A donor in a prolate valley and a magnetic field

The masses along x, y and z are 1, 1 and 10. In effective atomic units H = ½(p_x + A_x)² + ½(p_y + A_y)² + 0.05p_z² − 1/r, with A = 1.5(−y, x, 0) for a field B = 3. Enclose E, the second level with L_z = m = 0 and even parity under z → −z, in the 3D continuum.

Bounds are rounded outwards (lower ones down, upper ones up). Gaps and percentages come from the printed numbers.

Without the attraction the spectrum starts at E₀ = 1.5, the lowest Landau level.

Lowering every inverse mass to 0.1 and dropping the harmonic term leaves a Coulomb level with n = 2, so E ≥ −1/(2·0.1·2²) ≥ −1.2500.

To prove E ≥ ε, show that H − ε has at most one negative eigenvalue. For a share t of the kinetic energy, write H − ε = [t(p² + λ²)/2 − 1/r] + W. The bracket is diagonal in the Sturmians, which are Coulomb functions with the common exponent λ and ⟨1/r⟩ = 1. Its entries are tλn − 1, with n = radial nodes + ℓ + 1, so only the first few are negative. W is a sum of squares ‖Xψ‖². Projecting each Xψ on a few Sturmians can only lower it, and leaves a finite matrix (Bazley–Fox).

Take t = 0.1, λ = 4.1 and ε = 0.5094, so that W = 0.45|p_x − ip_y − 1.5i(x − iy)|² + 0.1125(x² + y²) + 0.0001 in this sector, where |X|² means X†X. Drop the last term, which is positive. Let c₁ to c₈ be ψ's coefficients on (nℓ) = 1s, 2s, 3s, 3d, 4s, 4d, 5s, 5d. The bracket is nonnegative on all others, and on these it gives
  −0.59c₁² − 0.18c₂² + 0.23c₃² + 0.23c₄² + 0.64c₅² + 0.64c₆² + 1.05c₇² + 1.05c₈².
Projected on n ≤ 3, the term in |p_x − ip_y − 1.5i(x − iy)|² adds
  0.8071(c₁ + 0.8578c₂ − 0.6110c₃ + 1.059c₄ − 0.6794c₅ + 0.5570c₆ + 0.09122c₇ − 0.07632c₈)²
  + 0.4292(c₂ + 1.179c₃ − 0.5071c₄ − 1.985c₅ + 1.677c₆ + 0.2298c₇ − 0.1923c₈)².
The term in x² + y² adds
  0.003265(c₁ − (3√2/2)c₂ + √3 c₃ − (√6/2)c₄ − (1/2)c₅ + (1/2)c₆)²
  + 0.008162(c₂ − √6 c₃ + (2√3/5)c₄ + (3√2/2)c₅ − (9√2/10)c₆ − (√10/5)c₇ + (√7/5)c₈)².
The sum has the diagonal 0.220, 0.866, 1.19, 1.25, 2.74, 2.11, 1.08, 1.07. Eliminating c₈ down to c₁ gives the pivots 1.07, 1.08, 2.04, 1.27, 1.25, 0.417, 0.0087, −1.40. With only one negative pivot, E ≥ 0.5094.

Now every square is projected on n ≤ N + 1 and ℓ ≤ max ℓ + 1. The upper bound is Rayleigh–Ritz's on n ≤ N, with its own λ, and both are checked in interval arithmetic.
N | max ℓ | functions | λ | t | lower | upper | gap/binding | seconds, given λ
2 | 1 | 2 | 4 | 0.099 | 0.51 | 3.0 | 3.6 | 0.05
3 | 2 | 4 | 4 | 0.087 | 0.65 | 0.92 | 0.39 | 0.05
5 | 4 | 9 | 5 | 0.051 | 0.781 | 0.833 | 0.076 | 0.05
7 | 6 | 16 | 6 | 0.035 | 0.8051 | 0.8151 | 0.015 | 0.06
10 | 9 | 30 | 8 | 0.02 | 0.8100 | 0.81189 | 0.0027 | 0.08
14 | 13 | 56 | 10 | 0.013 | 0.81108 | 0.811425 | 5.0e-4 | 0.07
20 | 17 | 108 | 12 | 0.0093 | 0.811329 | 0.8114019 | 1.1e-4 | 0.09
28 | 21 | 198 | 15 | 0.006 | 0.811380 | 0.8114002 | 2.9e-5 | 0.1
40 | 27 | 378 | 20 | 0.0034 | 0.8113950 | 0.8113999 | 7.1e-6 | 0.3
55 | 35 | 684 | 25 | 0.0021 | 0.8113983 | 0.8113999 | 2.3e-6 | 1
The binding energy obeys 0.6886001 ≤ E₀ − E ≤ 0.6886017, and relative gaps use its lower end. The earlier lower bounds fall short of the best upper one by 299% (heaviest mass) and 44% (the worked projection).

At N = 28 and ε = 0.811380, W = 0.497|p_x − ip_y − 1.5i(x − iy)|² + 0.00675(x² + y²) + 0.047p_z² + 0.00462. Without the term in |p_x − ip_y − 1.5i(x − iy)|², the bound is −7.5; without x² + y², the bound is 0.8074; without p_z², the bound is −0.08.

Keeping only the lowest angular momenta, at N = 28 and the same λ, with t searched afresh:
max ℓ | its weight in ψ at N = 55 (uncertified) | lower | upper
0 | 0.5228 | −0.10 | 2.4
2 | 0.4428 | 0.40 | 0.862
4 | 0.0306 | 0.64 | 0.825
6 | 0.0034 | 0.8090 | 0.8138
8 | 3.6e-4 | 0.81126 | 0.81181

The best Ritz function's moments (uncertified) are ⟨1/r⟩ ≈ 1.03, ⟨x² + y²⟩ ≈ 0.589, ⟨z²⟩ ≈ 0.965, ⟨p_x² + p_y²⟩ ≈ 1.77 and ⟨p_z²⟩ ≈ 5.84.

Other levels, bounded the same way:
sector | level | lower | upper | level − E ≥ | ≤
m = 0, odd in z | 1 | 0.53887 | 0.53888 | −0.27253 | −0.27251
m = −1, even in z | 1 | 0.55514 | 0.55516 | −0.25626 | −0.25623
m = −1, odd in z | 1 | 0.85146 | 0.85148 | 0.04006 | 0.04009
m = 0, even in z | 1 | −0.32780 | −0.32768 | −1.13920 | −1.13907

Varying B:
B | E₀ | binding at least | at most
0.9 | 0.45 | 0.50939 | 0.50941
2.1 | 1.05 | 0.62876 | 0.62878
3 | 1.5 | 0.68860 | 0.68861
4.2 | 2.1 | 0.74998 | 0.75007